The order of the levels of the Pöschl–Teller well

In the continuum in three dimensions, H = −∇² + V(r) (ħ = 1, mass ½), with V(r) = −42 sech²(r). A level's label starts with its number of radial nodes plus one. In what order do the lowest levels come, and how short a proof does each step have?

Bounds are rounded outwards (lower ones down, upper ones up), and each staircase's heights away from the curve that it bounds, sometimes with an extra margin. Gaps between levels come from the printed numbers.

At a fixed energy ε, the reduced radial function obeys w″ = Qw, with Q = ℓ(ℓ + 1)/r² + (V − ε). By Sturm's theorem its zeros count the sector's levels below ε, and raising Q can only remove zeros. So a staircase above Q can prove that one level is below ε, and a staircase below Q that the next is above. The table lists consecutive levels from a validated integration, with the running number of states, not counting spin. It then gives the gap to the next level, between the middles of their intervals and relative to the lower one's binding energy, a separating ε, and the fewest steps found for the two staircases, with at most 60 each and round radii.

level | E between | states | gap | ε | steps
1s | −25.01 and −24.99 | 1 | 38% | −20 | 4 + 2
1p | −15.41 and −15.40 | 4 | 42% | −12 | 8 + 6
2s | −9.001 and −8.999 | 5 | 18% | −8.2 | 24 + 15
1d | −7.345 and −7.344 | 10 | 52% | −5 | 8 + 13
2p | −3.525 and −3.524 | 13 | 69% | −1.8 | 13 + 10
1f | −1.0925 and −1.0924 | 20 | 8.5% | – | none found
3s | −1.0001 and −0.9999 | 21 | – | – | –

Three of these pairs of staircases are written out below. On a step of height ±k², let a be k times its length. Then y = w′/w becomes k(y + k tanh a)/(k + y tanh a) for +k², and k(y − k tan a)/(k + y tan a) for −k². w starts at zero, and the last step adds a zero if it's entered with y < −k. A wall is an infinitely high step, which starts w at zero or ends the count. Each row gives the radius where a step ends, its height (proved in interval arithmetic), a, the new y and the zeros so far. The proof itself uses unrounded a and y.

For 1p < −12, Q = 2/r² + 12 − 42 sech²(r), and a staircase above Q must give at least one zero:
r | height | a | y | zeros
0.145 | wall | – | ∞ | 0
0.265 | 66 | 0.9749 | 10.82 | 0
0.38 | 1.3 | 0.1311 | 4.903 | 0
0.7 | −10.5 | 1.037 | −0.1626 | 0
0.84 | −7.4 | 0.3808 | −1.282 | 0
1.05 | −2.5 | 0.3320 | −2.537 | 0
1.4 | 4 | 0.7000 | −5.695 | 0
∞ | 12.1 | – | k ≈ 3.479 | 1

For 2s > −12, Q = 12 − 42 sech²(r), and a staircase below Q must give at most one zero:
r | height | a | y | zeros
0.67 | −30.1 | 3.676 | 9.273 | 1
0.84 | −15.7 | 0.6736 | 2.131 | 1
0.98 | −10.3 | 0.4493 | 0.4417 | 1
1.15 | −6.2 | 0.4233 | −0.6298 | 1
1.4 | −2 | 0.3536 | −1.378 | 1
∞ | 2.9 | – | k ≈ 1.703 | 1

For 1d < −5, Q = 6/r² + 5 − 42 sech²(r), and a staircase above Q must give at least one zero:
r | height | a | y | zeros
0.275 | wall | – | ∞ | 0
0.44 | 45.37 | 1.111 | 8.372 | 0
0.58 | 1.18 | 0.1521 | 3.946 | 0
0.93 | −7.64 | 0.9674 | −0.02115 | 0
1.1 | −5.12 | 0.3847 | −0.9407 | 0
1.3 | −2.26 | 0.3007 | −1.746 | 0
1.65 | 1.45 | 0.4215 | −2.994 | 0
∞ | 5.34 | – | k ≈ 2.311 | 1

For 2p > −5, Q = 2/r² + 5 − 42 sech²(r), and a staircase below Q must give at most one zero:
r | height | a | y | zeros
0.15 | 52.8 | 1.090 | 9.119 | 0
0.235 | 1.4 | 0.1006 | 5.212 | 0
0.33 | −14.4 | 0.3605 | 2.491 | 0
0.91 | −20.1 | 2.600 | 7.788 | 1
1.05 | −12.8 | 0.5009 | 2.660 | 1
1.15 | −9.6 | 0.3098 | 1.308 | 1
1.25 | −7.5 | 0.2739 | 0.4752 | 1
1.35 | −5.5 | 0.2345 | −0.08119 | 1
1.45 | −3.9 | 0.1975 | −0.4803 | 1
1.6 | −2.4 | 0.2324 | −0.9140 | 1
1.8 | −0.6 | 0.1549 | −1.269 | 1
2.1 | 1.2 | 0.3286 | −1.456 | 1
∞ | 3 | – | k ≈ 1.732 | 1

For 2p < −1.8, Q = 2/r² + 1.8 − 42 sech²(r), and a staircase above Q must give at least two zeros:
r | height | a | y | zeros
0.105 | wall | – | ∞ | 0
0.195 | 141.7 | 1.071 | 15.07 | 0
0.28 | 14 | 0.3180 | 7.243 | 0
0.37 | −11.5 | 0.3052 | 3.691 | 0
0.72 | −20.3 | 1.577 | −5.569 | 0
1.2 | −9.6 | 1.487 | 2.080 | 1
1.35 | −7 | 0.3969 | 0.7306 | 1
1.45 | −5.5 | 0.2345 | 0.1585 | 1
1.6 | −3.7 | 0.2885 | −0.4025 | 1
1.8 | −1.9 | 0.2757 | −0.8638 | 1
2.05 | −0.4 | 0.1581 | −1.233 | 1
2.55 | 1.1 | 0.5244 | −1.678 | 1
∞ | 1.9 | – | k ≈ 1.378 | 2

For 1f > −1.8, Q = 12/r² + 1.8 − 42 sech²(r), and a staircase below Q must give no zeros:
r | height | a | y | zeros
0.41 | 37.52 | 2.511 | 6.207 | 0
0.53 | 12.41 | 0.4227 | 4.469 | 0
0.63 | 3.11 | 0.1764 | 3.312 | 0
0.74 | −1.67 | 0.1422 | 2.288 | 0
1.15 | −3.92 | 0.8118 | 0.09051 | 0
1.3 | −3.05 | 0.2620 | −0.3726 | 0
1.45 | −1.92 | 0.2078 | −0.7048 | 0
1.65 | −0.8 | 0.1789 | −1.010 | 0
1.95 | 0.44 | 0.1990 | −1.256 | 0
∞ | 1.68 | – | k ≈ 1.296 | 0